Deep tunnelling of CF₃ in 2,2-dibromo-1,1,1-trifluoroethane

The CF₃ group of 2,2-dibromo-1,1,1-trifluoroethane (SMILES FC(F)(F)C(Br)Br) turns about its C–C bond. In cm⁻¹, on 2π-periodic functions,

H = −0.228 d²/dφ² + V, V = 2169(1 − cos 3φ)/2 + 37(1 − cos 6φ)/2.

V was fitted to MP2/def2-TZVP energies along a relaxed scan, and F = 0.228 comes from the reduced moment of inertia; the rounded numbers define H.

The ground state, of energy E₀, has period 2π/3. The lowest level whose state gains a phase exp(2πi/3) over that angle lies higher by δ. Bound δ without subtracting two energies. All claims are about this model, not about experiment.

Bounds on E₀, δ and the integrals M and R are rounded outwards (lower ones down, upper ones up), but the tabulated q± and ψ± to the nearest. Ratios, percentages and bounds on δ come from the printed numbers.

Put θ = 3φ, let ψ be the ground state, and write M = ∫ψ² dθ and R = ∫ψ⁻² dθ over one period. Write the other state as fψ, with f(θ + 2π) = exp(2πi/3)f(θ). Then δ = min 2.052∫ψ²|f′|²/∫ψ²|f|². Over any period f changes by √3|f|, so by Cauchy–Schwarz 3|f|² ≤ R∫ψ²|f′|², and δ ≥ 6.156/(MR). Since 4·37 < 2169, V rises all the way from θ = 0 to π, and ψ falls. Now try f = 1 + (exp(2πi/3) − 1)t, with t(θ) = R⁻¹∫₀^θ ψ⁻². It has |f|² = 1 − 3t(1 − t), and ψ²t ≤ θ/R up to π, so ∫ψ²|f|² ≥ M − 3π²/R and δ ≤ 6.156/(MR − 3π²).

A rough E₀ is enough. With c = cos θ, exp(16.67c) has local energy 551.272 − 1050.293c + 533.228c² ≥ 34.08, which is Barta's lower bound. The state cos^66(θ/2) has ⟨c⟩ = 66/67 and energy 2.052·66²/524 + 2169/134 + 37·133/(67·68) ≈ 17.058 + 16.187 + 1.080. So 34.08 ≤ E₀ ≤ 34.33.

Start at the barrier top with ψ = 1, ψ′ = 0, and follow ψ″ = qψ, q = (V − E₀)/2.052, into the well. By Sturm's comparison a larger q makes ψ larger. On 8 steps of 22.5°, use q₊ = (max V − 34.08)/2.052 or q₋ = (min V − 34.33)/2.052, with values of ψ± at each step's end:

θ | V | q₋ | q₊ | ψ₋ | ψ₊
180° to 157.5° | 2169.0 to 2091.9 | 1003 | 1040 | 126000 | 158000
157.5° to 135° | 2091.9 to 1869.9 | 894.5 | 1003 | 1.63×10¹⁰ | 4.03×10¹⁰
135° to 112.5° | 1869.9 to 1531.1 | 729.4 | 894.6 | 6.94×10¹⁴ | 5.23×10¹⁵
112.5° to 90° | 1531.1 to 1121.5 | 529.8 | 729.5 | 6.36×10¹⁸ | 2.23×10²⁰
90° to 67.5° | 1121.5 to 701.1 | 324.9 | 529.9 | 8.59×10²¹ | 2.04×10²⁴
67.5° to 45° | 701.1 to 336.1 | 147.1 | 325.0 | 1.25×10²⁴ | 2.76×10²⁷
45° to 22.5° | 336.1 to 88.0 | 26.14 | 147.2 | 1.56×10²⁵ | 4.02×10²⁹
22.5° to 0° | 88.0 to 0.0 | −16.73 | 26.26 | held | 5.03×10³⁰

The first entries are cosh(31.67π/8) and cosh(32.26π/8). ψ₋ is held constant from the step on which it would turn down, since the true ψ keeps rising. Integrating exactly, M ≤ 2∫ψ₊² ≤ 4.66×10⁶⁰ and R ≤ 2∫ψ₋⁻² ≤ 0.0632, which already proves δ ≥ 2.09×10⁻⁵⁹ cm⁻¹. The table refines the steps, and its starred rows use 34.3231 ≤ E₀ ≤ 34.3233, from 33 plane waves and a Schur complement.

steps | M | R | δ | upper/lower | time
8 | [2.35×10⁵⁰, 4.66×10⁶⁰] | [0.0620, 0.0632] | [2.09×10⁻⁵⁹, 4.23×10⁻⁴⁹] | 2.0×10¹⁰ | 2 ms
20 | [5.51×10⁵³, 7.05×10⁵⁷] | [0.06200, 0.06220] | [1.40×10⁻⁵⁶, 1.81×10⁻⁵²] | 13000 | 2 ms
100 | [2.56×10⁵⁵, 1.73×10⁵⁶] | [0.062006, 0.062020] | [5.73×10⁻⁵⁵, 3.88×10⁻⁵⁴] | 6.8 | 9 ms
500 | [5.45×10⁵⁵, 8.14×10⁵⁵] | [0.0620080, 0.0620132] | [1.21×10⁻⁵⁴, 1.83×10⁻⁵⁴] | 1.51 | 30 ms
2500 | [6.34×10⁵⁵, 7.00×10⁵⁵] | [0.0620085, 0.0620125] | [1.41×10⁻⁵⁴, 1.57×10⁻⁵⁴] | 1.11 | 200 ms
2500* | [6.34×10⁵⁵, 6.85×10⁵⁵] | [0.06201208, 0.06201238] | [1.44×10⁻⁵⁴, 1.57×10⁻⁵⁴] | 1.090 | 200 ms
20000* | [6.559×10⁵⁵, 6.622×10⁵⁵] | [0.062012206, 0.062012246] | [1.499×10⁻⁵⁴, 1.514×10⁻⁵⁴] | 1.010 | 1.4 s

At 2500 steps the rough E₀ accounts for 17% of ln(upper/lower). In the end E₀ is known to 0.0002 cm⁻¹ and δ to 1.5×10⁻⁵⁶, or 1.0% of itself; subtraction would need both levels to 58 digits (uncertified, it gives 1.5063×10⁻⁵⁴). Half a tunnelling period of the CF₃ group in 2,2-dibromo-1,1,1-trifluoroethane is about 1.1×10⁴³ s. Mathieu's deep-well formula 12.312·√(2/π)·s^(3/4)·exp(−4√s), with s = 2169/2.052 ≈ 1057.02 and the term 37(1 − cos 6φ)/2 ignored, gives 6.05×10⁻⁵⁴, or 4.04 times the lower bound.

Gaps and ratios use the printed bounds unless stated. Intermediate decimals and uncertified values are each rounded from full precision. The final bounds are the row with 20000 steps, and the worked staircase is the first row.